Is there a gap in a weighted Fredkin chain?

Each site of an infinite chain has the states |u⟩, |d⟩, and H = Σhᵢ, where hᵢ acts on 3 consecutive sites as P₁ + P₂ + P₃, with orthogonal projectors on
P₁: |udu⟩ − |uud⟩
P₂: 2|dud⟩ − 3|udd⟩
P₃: the span of |duu⟩, |ddu⟩
Bound Δ, the infimum of the positive spectrum over all finite defects and domain walls between zero-energy states.

All bounds are rounded outwards (lower ones down, upper ones up). The percentage width comes from the printed bounds, as does the percentage after “at least”, which is rounded down.

The moves conserve the count N(d). Up to period 3, the repeating patterns on which no term acts are u and d.

Upper bounds. H maps a finite defect in such patterns only to other shapes and positions of it, and any positive level among these is at least Δ (z is the Bloch phase per step, tried at ±1). A search of hundreds of defects for low levels gave these examples:
- …ddd uuu… cannot move. On it H = 2.
- …ddd u ddd… only hops, in steps of 1. On it 13H = 26 − 6z − 6z⁻¹. At z = 1 this is 14/13.
- …uuu d uuu… only hops, in steps of 1. On it 2H = 4 − z − z⁻¹. At z = 1 this is 1.
- …uuu duuuuddu ddd… reaches more than 1000 shapes. Keeping 3, 10, 40, 200, 1000 of them, always adding the narrowest neighbour (widths up to 8, 8, 8, 9, 11), and minimizing ⟨H²⟩/⟨H⟩, which ignores zero modes, gives Δ ≤ 4.82, 0.491, 0.46345, 0.46339, 0.46339.

On 4 sites, h₁+h₂ splits the strings on which it acts into connected classes:
uuud uudu uduu: [[1,−1,0], [−1,2,−1], [0,−1,3]]/2, characteristic polynomial (x − 1)(4x² − 8x + 1), eigenvalues (2 − √3)/2, 1, (2 + √3)/2
uudd udud: [[31,−25], [−25,21]]/26, characteristic polynomial 26x² − 52x + 1, eigenvalues (26 − 5√26)/26, (26 + 5√26)/26
uddu duud dudu: [[44,0,−12], [0,39,−13], [−12,−13,21]]/26, characteristic polynomial (x − 2)(26x² − 52x + 17), eigenvalues (26 − 3√26)/26, (26 + 3√26)/26, 2
uddd dudd ddud: [[9,−6,0], [−6,13,−6], [0,−6,17]]/13, characteristic polynomial (x − 1)(169x² − 338x + 81), eigenvalues (13 − 2√22)/13, 1, (13 + 2√22)/13
duuu (and 1 more with this spectrum): 1
dduu: 2

On 5 sites, h₁+h₂+h₃ has these lowest classes:
uuuud uuudu uuduu uduuu: [[1,−1,0,0], [−1,2,−1,0], [0,−1,4,−1], [0,0,−1,3]]/2, characteristic polynomial (x − 1)(2x³ − 8x² + 8x − 1), eigenvalues 0.145, 1, 1.40, 2.45
uuudd uudud uuddu uduud ududu: [[31,−25,0,0,0], [−25,34,0,−13,0], [0,0,57,0,−25], [0,−13,0,52,−13], [0,0,−25,−13,34]]/26, characteristic polynomial 2704x⁵ − 21632x⁴ + 61724x³ − 74048x² + 33337x − 4160, eigenvalues 0.199, 0.587, 1.82, 2.47, …
uuddd ududd uddud duudd dudud: [[31,−25,0,0,0], [−25,39,−12,0,0], [0,−12,52,0,−12], [0,0,0,57,−25], [0,0,−12,−25,29]]/26, eigenvalues 0.286, 0.481, 1.86, 2.52, …
udduu duuud duudu duduu: [[70,0,0,−12], [0,39,−13,0], [0,−13,52,−13], [−12,0,−13,47]]/26, characteristic polynomial 52x⁴ − 416x³ + 1191x² − 1436x + 613, eigenvalues 1.05, 1.56, 2.44, 2.95
udddd duddd ddudd dddud: [[9,−6,0,0], [−6,13,−6,0], [0,−6,26,−6], [0,0,−6,17]]/13, characteristic polynomial (x − 1)(169x³ − 676x² + 721x − 162), eigenvalues 0.306, 1, 1.32, 2.37
duuuu (and 1 more with this spectrum): 1

A short certificate, checked exactly, is M = 0.38{h₁,h₂} + 0.3{h₂,h₃} + 0.32{h₃,h₄} + 0.65{h₁,h₃} + 0.35{h₂,h₄} + {h₁,h₄} + ΣᵢΣ_P aᵢ(P) Pᵢ ≥ 0, where h = ΣP:
projector | a₁, a₂, a₃, a₄ | 1 − Σa
P₁ | −0.1, 0.35, 0.35, 0.16 | 0.24
P₂ | 0.15, 0.34, 0.27, 0 | 0.24
P₃ | 0.01, 0.2, 0.35, 0.2 | 0.24
The anticommutators have total weight 1 at each distance up to 3, as in H², and farther terms commute and have products ≥ 0. So the translates of M add up to at most H² − 0.24H, and Δ ≥ 0.24.

Lower bounds. Let εₘ be the least nonzero level of m consecutive terms with open ends. Terms more than 2 apart commute, so their products are ≥ 0, and ‖h‖ ≤ 1. Squaring the block and adding its translates, as Knabe did, then gives Δ ≥ (mεₘ − 2²)/(m − 2), which no length below makes positive. More flexibly, a semidefinite program makes Σᵢⱼhᵢhⱼ/(m − |i − j|) − γΣhᵢ/m + Y⊗1 − 1⊗Y ≥ 0 on the block, where Y acts on the excited states of m − 1 terms, within each class of strings that they connect. Over all translates Y cancels and only distant products are missing, so H² ≥ γH and Δ ≥ γ.
m | largest matrix | εₘ ≥ | in the class of | unknowns in Y | γ | seconds
3 | 5 | 0.1453 | uuuud | 24 | 0.0831 | 0.06
4 | 9 | 0.1463 | uuuuud | 74 | 0.433 | 0.09
5 | 14 | 0.1464 | uuuuuud | 230 | 0.443 | 0.1
6 | 28 | 0.1464 | uuuuuuud | 762 | 0.4614 | 0.4
7 | 48 | 0.1464 | uuuuuuuud | 2576 | 0.46314 | 4
8 | 90 | 0.1464 | uuuuuuuuud | – | not run | 0.2
9 | 165 | 0.1464 | uuuuuuuuuud | – | not run | 0.2

What mattered at m = 6. Each version of that inequality is limited by a worst block state (uncertified), whose products at distance 0, 1, … add up to about the best γ, in units of its energy. With Y = 0 it has ≈0, <1, 4, 63, 13, 20% of its energy on successive terms, whereas Y forces equal shares.
version | % of its energy in the leading parts of h | products by distance | γ
Y = 0 | P₁: 68, P₂: 18, P₃: 14 | 1.000, −0.604, −0.425, 0.025, 0.002, 0.0002 | none
no products beyond distance 2 | P₂: 62, P₁: 28, P₃: 10 | 1.000, −0.658, −0.192 | 0.150
full | P₂: 62, P₁: 25, P₃: 13 | 1.000, −0.630, −0.189, 0.257, 0.009, 0.014 | 0.4614

So 0.46314 ≤ Δ ≤ 0.46339, a width of 0.054% of the upper bound. The level ε₉ ≤ 0.1465, with ≈0, ≈0, ≈0, ≈0, ≈0, <1, 5, 57, 38% of its energy on successive terms, lies at least 68% below Δ: the ends put it inside the bulk gap.